Bounds on the lowest ²Σ⁺ and ⁴Σ⁺ levels of BHe₂⁶⁺ (line with spacings R and 3R/2, R = 0.8 bohr)

Three electrons move in the continuum around fixed nuclei: B, He(1) and He(2) lie on a line in that order, with spacings R and 3R/2, where R = 0.8. In atomic units Ĥ = h₁ + h₂ + h₃ + 1/r₁₂ + 1/r₁₃ + 1/r₂₃, with h = −∇²/2 − 5/r_B − 2/r_He(1) − 2/r_He(2). Energies omit the nuclear repulsion, 10/0.8 + 4/1.2 + 10/2 ≈ 20.833. The point group is C∞v, of whose rotations about the z axis only multiples of 45° are used to sort the states. In each of the sectors ²Σ⁺ (totally symmetric) and ⁴Σ⁺, the levels are E₀ ≤ E₁ ≤ …, with each multiplet counted once. Enclose E₀.

Bounds are rounded outwards (lower ones and ρ down, upper ones up). Percentage gaps come from the printed numbers.

The simplest bound unites the centres. With the hydrogen-like g_A = −∇²/2 − 9/r_A, h = (5/9)g_B + (2/9)g_He(1) + (2/9)g_He(2), so dropping the repulsion and filling each g's shells gives at least −91.125 for doublets (1s² 2s) and −60.75 for quartets (1s 2s 2p). The states of h below −1.89 are counted by the eigenvalues above 1 of its Birman–Schwinger kernel. Expanding that in 1950 Sturmians, with a bound on the rest, shows that eigenvalue number 31 is at most 0.974, so there are only 30: 10×σ + 6×π + 3×δ + φ. Gaussian orbitals |i⟩ approximate those, and 4×σ + 2×π more allow for correlation. Bounds on their residuals prove h ≥ Σ eᵢ|i⟩⟨i| − 1.89(1 − P), where P projects on all 38. These are the main ones used below, with their radius about the centre of charge, their mean inverse distance from each kind of centre (which shows where they sit) and their e:

orbital | √⟨r²⟩ | ⟨1/r_B⟩ | ⟨1/r_He(1)⟩ | ⟨1/r_He(2)⟩ | e
1σ | 0.688 | 4.95 | 1.31 | 0.51 | −16.067
2σ | 0.669 | 1.44 | 2.55 | 0.84 | −8.627
1π | 1.02 | 1.36 | 1.12 | 0.55 | −6.140
3σ | 1.38 | 0.73 | 1.03 | 2.01 | −5.961
4σ | 1.4 | 1.35 | 0.77 | 0.50 | −5.340
5σ | 1.6 | 0.86 | 1.04 | 0.57 | −3.974
1δ | 1.6 | 0.73 | 0.72 | 0.49 | −3.495
6σ | 1.6 | 0.85 | 0.88 | 1.06 | −3.363
1φ | 2.4 | 0.47 | 0.47 | 0.39 | −2.229

Without repulsion a configuration has its bare energy, the sum of its e. Bazley's projection restores part of the repulsion: by Cauchy–Schwarz, 1/r₁₂ is at least the operator that is (Q r₁₂ Q)⁻¹ on a set Q of orbital pairs and 0 elsewhere. One use of it is to split Ĥ into pairs, as half the sum of hᵢ + hⱼ + 2/rᵢⱼ. Each term is then above −22.535 (³Σ⁺) as a triplet and −27.002 (¹Σ⁺) as a singlet. That gives (3/4)(−22.535 − 27.002) ≥ −37.153 for doublets, which have on average 3/2 pairs of each kind, and (3/2)(−22.535) ≥ −33.803 for quartets, whose three pairs are all triplets. With the three projected repulsions kept together, a state with an electron outside P is only known to lie above the other two electrons' bound plus that electron's −1.89. That is a ceiling on the bounds, at −29.479 − 1.89 = −31.369 for doublets and −23.575 − 1.89 = −25.465 for quartets. With all pairs in Q, the sectors with the lowest bounds are:

sector | lowest configuration | bare | configurations | E₀ ≥
²Σ⁺ | (1σ)² 2σ | −16.067 − 16.067 − 8.627 = −40.761 | 2189 | −35.864
²Π | (1σ)² 1π | −16.067 − 16.067 − 6.140 = −38.274 | 3086 | −33.424
²Δ | (1σ)² 1δ | −16.067 − 16.067 − 3.495 = −35.629 | 2243 | −31.711
²Φ | (1σ)² 1φ | −16.067 − 16.067 − 2.229 = −34.363 | 1483 | ceiling
⁴Σ⁺ | 1σ 2σ 3σ | −16.067 − 8.627 − 5.961 = −30.655 | 906 | −28.123
⁴Π | 1σ 2σ 1π | −16.067 − 8.627 − 6.140 = −30.834 | 1444 | −27.726
⁴Δ | 1σ 2σ 1δ | −16.067 − 8.627 − 3.495 = −28.189 | 1030 | −25.824
⁴Σ⁻ | 1σ (1π)² | −16.067 − 6.140 − 6.140 = −28.347 | 710 | ceiling
⁴Φ | 1σ 2σ 1φ | −16.067 − 8.627 − 2.229 = −26.923 | 674 | ceiling

The next bare energies in ²Σ⁺ are (1σ)² 3σ at −38.095, (1σ)² 4σ at −37.474 and (1σ)² 5σ at −36.108. The next bare energies in ⁴Σ⁺ are 1σ 2σ 4σ at −30.034, 1σ 2σ 5σ at −28.668 and 1σ 2σ 6σ at −28.057. With Q limited to pairs of the lowest orbitals (40 s in all), the ceiling and the first two levels' bounds are:

orbitals | ²Σ⁺ ceiling | E₀ ≥ | E₁ ≥ | ⁴Σ⁺ ceiling | E₀ ≥ | E₁ ≥
2 | −31.721 | −36.383 | −35.793 | −25.578 | −29.650 | −29.029
4 | −31.714 | −36.374 | −35.786 | −25.578 | −29.650 | −29.029
5 | −31.709 | −36.331 | −35.160 | −25.544 | −28.995 | −28.322
8 | −31.655 | −36.270 | −34.491 | −25.537 | −28.308 | −27.622
12 | −31.641 | −36.228 | −34.428 | −25.520 | −28.238 | −27.410
18 | −31.625 | −36.207 | −34.404 | −25.517 | −28.223 | −27.374
30 | −31.618 | −36.191 | −34.387 | −25.511 | −28.208 | −27.364
34 | −31.526 | −36.081 | −34.283 | −25.496 | −28.179 | −27.312
38 | −31.369 | −35.864 | −34.088 | −25.465 | −28.123 | −27.257

For a normalized ψ of K symmetrized correlated Gaussians, λ = ⟨Ĥ⟩ is an upper bound and r = (Ĥ − λ)ψ is the residual. If λ < ρ ≤ E₁, then (Ĥ − E₀)(Ĥ − ρ) ≥ 0, which gives Temple's E₀ ≥ λ − ‖r‖²/(ρ − λ). Even with half its kinetic energy, h is certified to stay above −32. So with T the electrons' kinetic energy and any s > 0, Ĥ + c ≥ (T + s)/2 for c = 96 + s/2. Dividing the product by Ĥ + c discounts the residual's short wavelengths, and gives the weighted bound E₀ ≥ λ − μ(ρ + c)/(ρ − λ) for a certified μ ≥ 2⟨r|(T + s)⁻¹|r⟩. Both norms are rounded up far enough to cover the rounding of λ.

²Σ⁺ has ρ = −34.09, s = 20 and c = 106:

K | λ | ‖r‖² | μ | Temple's bound | weighted bound | seconds
4 | −35.040 | 218 | 0.596 | −264.6 | −80.155 | 0.3
8 | −35.284 | 173 | 0.335 | −180.2 | −55.460 | 0.7
16 | −35.433 | 109 | 0.147 | −116.6 | −43.305 | 1.4
32 | −35.502 | 76.5 | 0.0544 | −89.7 | −38.273 | 4.2
64 | −35.523 | 44.6 | 0.0145 | −66.7 | −36.251 | 14
128 | −35.528 | 22.1 | 0.00320 | −50.9 | −35.689 | 47
256 | −35.5297 | 10.6 | 0.000599 | −42.90 | −35.5597 | 190

In the last row ρ − λ = 1.4397, so the weighted bound subtracts 0.000599·71.91/1.4397 ≤ 0.0300.

⁴Σ⁺ has ρ = −27.257, s = 20 and c = 106:

K | λ | ‖r‖² | μ | Temple's bound | weighted bound | seconds
4 | −26.772 | 145 | 0.441 | no bound | no bound | 0.3
8 | −27.018 | 106 | 0.217 | no bound | no bound | 0.8
16 | −27.973 | 87.6 | 0.131 | −150.4 | −42.380 | 2.0
32 | −28.033 | 53.8 | 0.0502 | −97.4 | −33.127 | 4.8
64 | −28.057 | 33.2 | 0.0161 | −69.6 | −29.642 | 15
128 | −28.064 | 16.5 | 0.00393 | −48.6 | −28.448 | 47
256 | −28.0661 | 9.88 | 0.000858 | −40.3 | −28.1497 | 190

In the last row ρ − λ = 0.8091, so the weighted bound subtracts 0.000858·78.743/0.8091 ≤ 0.0836.

Here are the lower bounds together. In brackets is each one's gap to the best upper bound, relative to the ionization energy (the ion's ground energy, from a separate trial function, less this level's upper bound: −29.193 + 35.529 = 6.336 for ²Σ⁺) and the mean electron repulsion (2.495 for ⁴Σ⁺).

method | ²Σ⁺ | ⁴Σ⁺
united centres | −91.125 (877%) | −60.75 (1310%)
bare | −40.761 (83%) | −30.655 (104%)
pairs | −37.153 (26%) | −33.803 (230%)
Bazley, 38 orbitals | −35.864 (5.3%) | −28.123 (2.3%)
Temple | −42.90 (116%) | −40.3 (490%)
weighted | −35.5597 (0.47%) | −28.1497 (3.4%)
E₀ ∈ | [−35.5597, −35.5297] | [−28.123, −28.0661]

⁴Σ⁺ − ²Σ⁺ is in [7.4067, 7.4936], and the first row whose bound on ⁴Σ⁺ proves that order is "bare". Adding at least 20.833 for the centres puts ²Σ⁺ above −14.727, at least 9.245 above separated ground-state B³⁺ + He⁺ + He²⁺ (at most −(5 − 5/16)² − 2 ≤ −23.972, by a screened 1s² trial function). Adding at least 20.833 for the centres puts ⁴Σ⁺ above −7.290, at least 9.210 above separated ground-state B⁴⁺ + He⁺ + He⁺ (−25/2 − 2 − 2 = −16.5). The lowest doublet is ²Σ⁺, as the same methods give ²Π ≥ −33.424, ²Δ ≥ −31.711 and at least −31.369 in every other sector. The lowest quartet is ⁴Σ⁺, as the same methods give ⁴Π ≥ −27.726, ⁴Δ ≥ −25.824 and at least −25.465 in every other sector. The last trial functions have these means, which are not bounds (Σ runs over the electrons or their pairs, and equivalent centres are averaged):

state | kinetic energy | r₁₂ | Σ1/rᵢⱼ | Σ1/r_B | Σ1/r_He(1) | Σ1/r_He(2)
²Σ⁺ | 25.667 | 0.957 | 4.833 | 10.436 | 4.831 | 2.094
⁴Σ⁺ | 20.631 | 1.49 | 2.495 | 6.958 | 4.738 | 3.464